BC₃²²⁺ as an irregular planar cluster: a lower bound from the local energy, built term by term

An electron moves around these fixed nuclei, with positions (x, y, z) in bohr:
  1: charge 5 at (0.03, 0.26, 0)
  2: charge 6 at (−0.47, 0.11, 0)
  3: charge 6 at (0.47, 0.07, 0)
  4: charge 6 at (−0.02, −0.32, 0)
E is the ground-state energy. In atomic units, without the constant repulsion between the nuclei, H = −∇²/2 + V, where V is the sum over the nuclei of −(charge)/(distance from the nucleus). Write Δ for ∇².
A variational calculation with many Gaussians gives E ≈ −51.09 (computed). The task is to prove a lower bound without a basis set.

Terms that are alike share a coefficient, and are written as sums:
  Σ is over all the nuclei
  Σ_A is over nucleus 1
  Σ_B is over nucleus 2
  Σ_C is over nucleus 3
  Σ_D is over nucleus 4
  Σ_K is over the pair (1, 2), 0.52 apart
  Σ_L is over the pair (1, 3), 0.48 apart
  Σ_M is over the pair (1, 4), 0.58 apart
  Σ_N is over the pair (2, 4), 0.62 apart
  Σ_O is over the pair (3, 4), 0.63 apart
  Σ_T is over the triple (1, 3, 4)
Inside a sum, a, b and d are the electron's distances from the first, second and third nucleus. So |∇a| = 1 and Δa = 2/a, and c = ∇a·∇b is the cosine of the angle between the directions to the two nuclei. Also r² = x² + y² + z².

The local energy of φ = exp(−S) is
  W = Hφ/φ = V + ΔS/2 − |∇S|²/2.
For any state ψ, integration by parts gives ⟨ψ|H − W|ψ⟩ = ∫|∇ψ − ψ∇φ/φ|²/2 ≥ 0, so E ≥ inf W (Barta's inequality). Here S must be finite inside the region. It may have cusps, but no kink across a surface, which would add a delta function to W. W is concave in the coefficients of S, so optimizing them is a convex problem with one constraint for each configuration, and only a few constraints are active. Adding a multiple of f to S changes W at the rate Δf/2 − ∇S·∇f. It can raise the best bound by at most its coefficient times the sum of these rates, weighted by the active constraints' Lagrange multipliers. Limits are for ε → 0⁺. Where W diverges, the constraint is that its leading coefficient is not negative, and the rates are those of that coefficient. The rates use the printed coefficients. Multipliers and optimized values are only computed. The multipliers add up to 1, apart from those where W diverges, and negligible ones are left out. “Proved” means that W ≥ the bound was verified for all configurations by interval arithmetic on boxes, with 1/r as a coordinate far away, and with each pole bounded through its coefficient. Proved bounds are rounded down, and the gaps and their percentages come from the bounds and E as printed.

Start with S = α Σ_A(a) + β Σ_B(a) + γ Σ_C(a) + δ Σ_D(a), a product of orbitals on all the nuclei. W's poles at the nuclei must not be negative, so α ≥ 5, β ≥ 6, γ ≥ 6 and δ ≥ 6. But far away all the ∇a are parallel, so |∇S|² tends to at least 529, and the best bound is only −529/2. S needs each cusp only near its own nucleus.

Each new term comes from a scan of simple ones, with additive constants sized from the variational calculation. Every candidate in turn is added, with all the coefficients roughly optimized, and one is picked by how close its bound comes to the computed E, with a penalty for a long formula. The other candidates shown are sampled afterwards, favouring those that gain, but leaving out any that beat it or nearly tie. Pairs of the candidates shown are tried too, though some may be skipped. A pair is kept only if it looks clearly better than those tried that include the term picked and have no tiny coefficient. The search also tries dropping a term that it added earlier, or changing any additive constant in it. These tries are reported only when they are adopted.

Round 1. About 420 candidates are tried for a term ηf, including these:
  f = Σ_O(ab/(1 + a + b)), Δf = Σ_O(2a/(b(1 + a + b)) + 2b/(a(1 + a + b)) + 2c/(1 + a + b) − 2a(2 + c)/(1 + a + b)² − 2b(2 + c)/(1 + a + b)² + 4ab(1 + c)/(1 + a + b)³).
  f = Σ_K(ab/(0.3 + a + b)), Δf = Σ_K(2a/(b(0.3 + a + b)) + 2b/(a(0.3 + a + b)) + 2c/(0.3 + a + b) − 2a(2 + c)/(0.3 + a + b)² − 2b(2 + c)/(0.3 + a + b)² + 4ab(1 + c)/(0.3 + a + b)³).
  f = Σ_K(ln(a + b)), Δf = Σ_K(2/(a(a + b)) + 2/(b(a + b)) − 2(1 + c)/(a + b)²).
  f = Σ_L(ab/(a + b)), Δf = Σ_L(2a/(b(a + b)) + 2b/(a(a + b)) + 2c/(a + b) − 2a(2 + c)/(a + b)² − 2b(2 + c)/(a + b)² + 4ab(1 + c)/(a + b)³).
  f = Σ_K(ab/(a + b)), Δf = Σ_K(2a/(b(a + b)) + 2b/(a(a + b)) + 2c/(a + b) − 2a(2 + c)/(a + b)² − 2b(2 + c)/(a + b)² + 4ab(1 + c)/(a + b)³).
  f = ln(Σ(exp(−5a))), for which, with m for the sum, ∇m = Σ((−5 exp(−5a))∇a), Δm = Σ((25 − 10/a) exp(−5a)) and Δf = Δm/m − |∇m|²/m².
  f = Σ_B(ln(0.3 + a)), Δf = Σ_B(2/(a(0.3 + a)) − 1/(0.3 + a)²).
With all the coefficients optimized again:
  f | best η | bound
  Σ_O(ab/(1 + a + b)) | 24 | −142.9
  Σ_K(ab/(0.3 + a + b)) | 14 | −139.6
  Σ_K(ln(a + b)) | 0.41 | −233.8
  Σ_L(ab/(a + b)) | 9.6 | −143.9
  Σ_K(ab/(a + b)) | 9.4 | −140.3
  ln(Σ(exp(−5a))) | −1.2 | −53.3
  Σ_B(ln(0.3 + a)) | 0.46 | −235.6
Keep ln(Σ(exp(−5a))), so that S = α Σ_A(a) + β Σ_B(a) + γ Σ_C(a) + δ Σ_D(a) + η ln(Σ(exp(−5a))).
With η = −1.24, δ = 0.7, γ = 0.75, β = 0.62 and α = 0.2, E ≥ −53.5 is proved, which leaves a gap of 2.4 to the computed E.

Round 2. About 390 candidates are tried for a term ζf, including these:
  f = √(0.2 + r²), Δf = 3/√(0.2 + r²) − r²/((0.2 + r²)√(0.2 + r²)).
  f = ln(Σ_A(exp(−8a)) + 2 Σ_B(exp(−8a)) + Σ_C(exp(−8a)) + Σ_D(exp(−8a))).
  f = Σ_D(ln(1 + a)), Δf = Σ_D(2/(a(1 + a)) − 1/(1 + a)²).
  f = Σ_D(1/(0.2 + a²)), Δf = Σ_D(8a²/(0.2 + a²)³ − 6/(0.2 + a²)²).
With all the coefficients optimized again:
  f | best ζ | bound
  √(0.2 + r²) | 1.6 | −52.95
  ln(Σ_A(exp(−8a)) + 2 Σ_B(exp(−8a)) + Σ_C(exp(−8a)) + Σ_D(exp(−8a))) | 0.19 | −52.87
  Σ_D(ln(1 + a)) | no gain (meaning under about 1% of what is left to gain)
  Σ_D(1/(0.2 + a²)) | no gain
Keep ln(Σ_A(exp(−8a)) + 2 Σ_B(exp(−8a)) + Σ_C(exp(−8a)) + Σ_D(exp(−8a))), so that S = α Σ_A(a) + β Σ_B(a) + γ Σ_C(a) + δ Σ_D(a) + η ln(Σ(exp(−5a))) + ζ ln(Σ_A(exp(−8a)) + 2 Σ_B(exp(−8a)) + Σ_C(exp(−8a)) + Σ_D(exp(−8a))).
With ζ = 0.2, η = −1.62, δ = 0.55, γ = 0.57, β = 0.46 and α = 0.16, E ≥ −52.91 is proved, which leaves a gap of 1.8.
At the optimum, the active constraints are:
  (1) (0.04, 0.12, 0.17), 0.22 from nucleus 1: multiplier 0.77
  (2) (0.052, 0.385, 0), 0.13 from nucleus 1: multiplier 0.11
  (3) (−0.03, −0.39, 0), 0.071 from nucleus 4: multiplier 0.05
  (4) (0.53, 0.1, 0), 0.067 from nucleus 3: multiplier 0.04
  (5) (−0.52, 0.13, 0), 0.054 from nucleus 2: multiplier 0.03

Round 3. About 380 candidates are tried for a term κf, including these:
  f = ln(0.03 Σ_A(exp(−8a)) + Σ_B(exp(−8a)) + Σ_C(exp(−8a)) + Σ_D(exp(−8a))).
  f = ln(Σ_A(exp(−8a)) + Σ_B(exp(−8a)) + Σ_C(exp(−8a)) + 0.2 Σ_D(exp(−8a))).
  f = Σ_N((a − b)²), Δf = Σ_N(12 − 4a/b − 4b/a − 4c).
  f = x²y²/(0.05 + r²)², Δf = 2x²/(0.05 + r²)² + 2y²/(0.05 + r²)² − 44x²y²/(0.05 + r²)³ + 24r²x²y²/(0.05 + r²)⁴.
  f = √(0.2 + r²).
  f = Σ_C(ln(0.05 + a²)), Δf = Σ_C(6/(0.05 + a²) − 4a²/(0.05 + a²)²).
One more from the sample is left out, because its weighted sum of rates is unreliable.
With all the coefficients optimized again:
  f | rates at (1), (2), (3), (4), (5) | weighted sum | best κ | bound
  ln(0.03 Σ_A(exp(−8a)) + Σ_B(exp(−8a)) + Σ_C(exp(−8a)) + Σ_D(exp(−8a))) | 18, 28, −49, −55, −83 | 9.8 | 0.037 | −52.58
  ln(Σ_A(exp(−8a)) + Σ_B(exp(−8a)) + Σ_C(exp(−8a)) + 0.2 Σ_D(exp(−8a))) | 3.4, −2.9, −40, −53, −82 | −4.3 | −0.046 | −52.72
  Σ_N((a − b)²) | 1.44, 0.0767, −11.2, 0.338, −20.3 | −0.038 | no gain
  x²y²/(0.05 + r²)² | 1.4, 3.0, 3.3, 0.76, 0.33 | 1.6 | 0.14 | −52.73
  √(0.2 + r²) | 1.5, −2.5, −2.9, −4.3, −4.4 | 0.43 | 1.4 | −52.52
  Σ_C(ln(0.05 + a²)) | −0.55, −7.8, −14, 32, −14 | −1.1 | −0.078 | −52.83
Keep √(0.2 + r²), so that S = α Σ_A(a) + β Σ_B(a) + γ Σ_C(a) + δ Σ_D(a) + η ln(Σ(exp(−5a))) + ζ ln(Σ_A(exp(−8a)) + 2 Σ_B(exp(−8a)) + Σ_C(exp(−8a)) + Σ_D(exp(−8a))) + κ√(0.2 + r²).
With κ = 2, ζ = 0.16, η = −1.7, δ = −0.19, γ = 0.07, β = −0.04 and α = −0.37, E ≥ −52.55 is proved, which leaves a gap of 1.5.
At the optimum, the active constraints are:
  (1) (−0.19, 0.03, 0.08), 0.30 from nucleus 2: multiplier 0.43
  (2) (0.158, 0.374, 0), 0.17 from nucleus 1: multiplier 0.38
  (3) (0.06, 0.1, 0.2), 0.26 from nucleus 1: multiplier 0.12
  (4) (−0.03, −0.37, 0), 0.051 from nucleus 4: multiplier 0.07

Round 4. About 380 candidates are tried for a term νf, including these:
  f = Σ_K(ab/(0.3 + a + b)).
  f = Σ_K(ab/(0.1 + a + b)), Δf = Σ_K(2a/(b(0.1 + a + b)) + 2b/(a(0.1 + a + b)) + 2c/(0.1 + a + b) − 2a(2 + c)/(0.1 + a + b)² − 2b(2 + c)/(0.1 + a + b)² + 4ab(1 + c)/(0.1 + a + b)³).
  f = Σ_T(1/(a + b + d)).
  f = Σ_L(1/(0.2 + ab)), Δf = Σ_L(−2a/(b(0.2 + ab)²) − 2b/(a(0.2 + ab)²) − 2c/(0.2 + ab)² + 2a²/(0.2 + ab)³ + 2b²/(0.2 + ab)³ + 4abc/(0.2 + ab)³).
With all the coefficients optimized again:
  f | rates at (1), (2), (3), (4) | weighted sum | best ν | bound
  Σ_K(ab/(0.3 + a + b)) | 0.48, −0.54, −0.32, −2.3 | −0.20 | −0.66 | −52.45
  Σ_K(ab/(0.1 + a + b)) | 0.37, −0.71, −0.45, −2.5 | −0.34 | −0.61 | −52.39
  Σ_T(1/(a + b + d)) | −0.068, 5.0, 1.4, 2.6 | 2.2 | 0.085 | −52.39
  Σ_L(1/(0.2 + ab)) | 2.6, 12, 7.8, 22 | 8.2 | 0.045 | −52.20
Keep Σ_L(1/(0.2 + ab)), so that S = α Σ_A(a) + β Σ_B(a) + γ Σ_C(a) + δ Σ_D(a) + η ln(Σ(exp(−5a))) + ζ ln(Σ_A(exp(−8a)) + 2 Σ_B(exp(−8a)) + Σ_C(exp(−8a)) + Σ_D(exp(−8a))) + κ√(0.2 + r²) + ν Σ_L(1/(0.2 + ab)).
With ν = 0.045, κ = 2.6, ζ = 0.16, η = −1.77, δ = −0.49, γ = 0.06, β = −0.1 and α = −0.51, E ≥ −52.24 is proved, which leaves a gap of 1.2.
At the optimum, the active constraints with the largest multipliers, apart from those where W diverges, are:
  (1) (−0.212, 0.024, 0.205), 0.34 from nucleus 2: multiplier 0.34
  (2) (0.19, 0.35, 0), 0.18 from nucleus 1: multiplier 0.28
  (3) (−0.2, 0.02, 0), 0.28 from nucleus 2: multiplier 0.21
  (4) (−0.04, −0.41, 0), 0.092 from nucleus 4: multiplier 0.11

Round 5. About 370 candidates are tried for a term τf, including these:
  f = Σ_M((a − b)²), Δf = Σ_M(12 − 4a/b − 4b/a − 4c).
  f = Σ_L(1/(0.05 + ab)), Δf = Σ_L(−2a/(b(0.05 + ab)²) − 2b/(a(0.05 + ab)²) − 2c/(0.05 + ab)² + 2a²/(0.05 + ab)³ + 2b²/(0.05 + ab)³ + 4abc/(0.05 + ab)³).
  f = ln(Σ_A(exp(−3a)) + Σ_B(exp(−3a)) + 0.5 Σ_C(exp(−3a)) + Σ_D(exp(−3a))).
  f = Σ_K(ln(0.02 + ab)), Δf = Σ_K(2a/(b(0.02 + ab)) + 2b/(a(0.02 + ab)) + 2c/(0.02 + ab) − a²/(0.02 + ab)² − b²/(0.02 + ab)² − 2abc/(0.02 + ab)²).
  f = Σ_O((a − b)⁴), Δf = Σ_O(8(a − b)³/a − 8(a − b)³/b + 24(1 − c)(a − b)²).
  f = x²/(0.2 + r²)², Δf = 2/(0.2 + r²)² − 28x²/(0.2 + r²)³ + 24r²x²/(0.2 + r²)⁴.
  f = Σ_M(a/(1 + b)), Δf = Σ_M(2/(a(1 + b)) − 2a/(b(1 + b)²) − 2c/(1 + b)² + 2a/(1 + b)³).
With all the coefficients optimized again:
  f | best τ | bound
  Σ_M((a − b)²) | −0.12 | −52.10
  Σ_L(1/(0.05 + ab)) | −0.00097 | −52.18
  ln(Σ_A(exp(−3a)) + Σ_B(exp(−3a)) + 0.5 Σ_C(exp(−3a)) + Σ_D(exp(−3a))) | −0.91 | −51.92
  Σ_K(ln(0.02 + ab)) | no gain
  Σ_O((a − b)⁴) | −0.11 | −52.16
  x²/(0.2 + r²)² | −0.012 | −52.17
  Σ_M(a/(1 + b)) | −0.41 | −52.10
Keep ln(Σ_A(exp(−3a)) + Σ_B(exp(−3a)) + 0.5 Σ_C(exp(−3a)) + Σ_D(exp(−3a))), so that S = α Σ_A(a) + β Σ_B(a) + γ Σ_C(a) + δ Σ_D(a) + η ln(Σ(exp(−5a))) + ζ ln(Σ_A(exp(−8a)) + 2 Σ_B(exp(−8a)) + Σ_C(exp(−8a)) + Σ_D(exp(−8a))) + κ√(0.2 + r²) + ν Σ_L(1/(0.2 + ab)) + τ ln(Σ_A(exp(−3a)) + Σ_B(exp(−3a)) + 0.5 Σ_C(exp(−3a)) + Σ_D(exp(−3a))).
With τ = −0.9, ν = 0.033, κ = 3.4, ζ = 0.15, η = −1.443, δ = −1.07, γ = −0.16, β = −0.52 and α = −1.19, E ≥ −51.93 is proved, which leaves a gap of 0.84.
At the optimum, the active constraints with the largest multipliers, apart from those where W diverges, are:
  (1) (−0.2, 0.03, 0), 0.28 from nucleus 2: multiplier 0.225
  (2) (0.494, 0.2, 0), 0.13 from nucleus 3: multiplier 0.19
  (3) (0.09, 0.08, 0), 0.19 from nucleus 1: multiplier 0.18
  (4) (0.07, 0.17, 0.29), 0.31 from nucleus 1: multiplier 0.17

Round 6. About 370 candidates are tried for a term ξf, including these:
  f = Σ_A(ln(0.02 + a²)), Δf = Σ_A(6/(0.02 + a²) − 4a²/(0.02 + a²)²).
  f = Σ_O(ln(a + b)), Δf = Σ_O(2/(a(a + b)) + 2/(b(a + b)) − 2(1 + c)/(a + b)²).
  f = Σ_O((a − b)⁴).
  f = Σ_A(√(0.2 + a²)), Δf = Σ_A(3/√(0.2 + a²) − a²/((0.2 + a²)√(0.2 + a²))).
With all the coefficients optimized again:
  f | best ξ | bound
  Σ_A(ln(0.02 + a²)) | no gain
  Σ_O(ln(a + b)) | −0.031 | −51.90
  Σ_O((a − b)⁴) | −0.18 | −51.71
  Σ_A(√(0.2 + a²)) | no gain
Keep Σ_O((a − b)⁴), so that S = α Σ_A(a) + β Σ_B(a) + γ Σ_C(a) + δ Σ_D(a) + η ln(Σ(exp(−5a))) + ζ ln(Σ_A(exp(−8a)) + 2 Σ_B(exp(−8a)) + Σ_C(exp(−8a)) + Σ_D(exp(−8a))) + κ√(0.2 + r²) + ν Σ_L(1/(0.2 + ab)) + τ ln(Σ_A(exp(−3a)) + Σ_B(exp(−3a)) + 0.5 Σ_C(exp(−3a)) + Σ_D(exp(−3a))) + ξ Σ_O((a − b)⁴).
With ξ = −0.2, τ = −1.1, ν = 0.026, κ = 3.8, ζ = 0.11, η = −1.272, δ = −1.23, γ = −0.264, β = −0.66 and α = −1.27, E ≥ −51.74 is proved, which leaves a gap of 0.65.

In all, S = −1.27 Σ_A(a) − 0.66 Σ_B(a) − 0.264 Σ_C(a) − 1.23 Σ_D(a) − 1.272 ln(Σ(exp(−5a))) + 0.11 ln(Σ_A(exp(−8a)) + 2 Σ_B(exp(−8a)) + Σ_C(exp(−8a)) + Σ_D(exp(−8a))) + 3.8√(0.2 + r²) + 0.026 Σ_L(1/(0.2 + ab)) − 1.1 ln(Σ_A(exp(−3a)) + Σ_B(exp(−3a)) + 0.5 Σ_C(exp(−3a)) + Σ_D(exp(−3a))) − 0.2 Σ_O((a − b)⁴)
gives E ≥ −51.74. The gap is 1.3% of the binding energy, −E.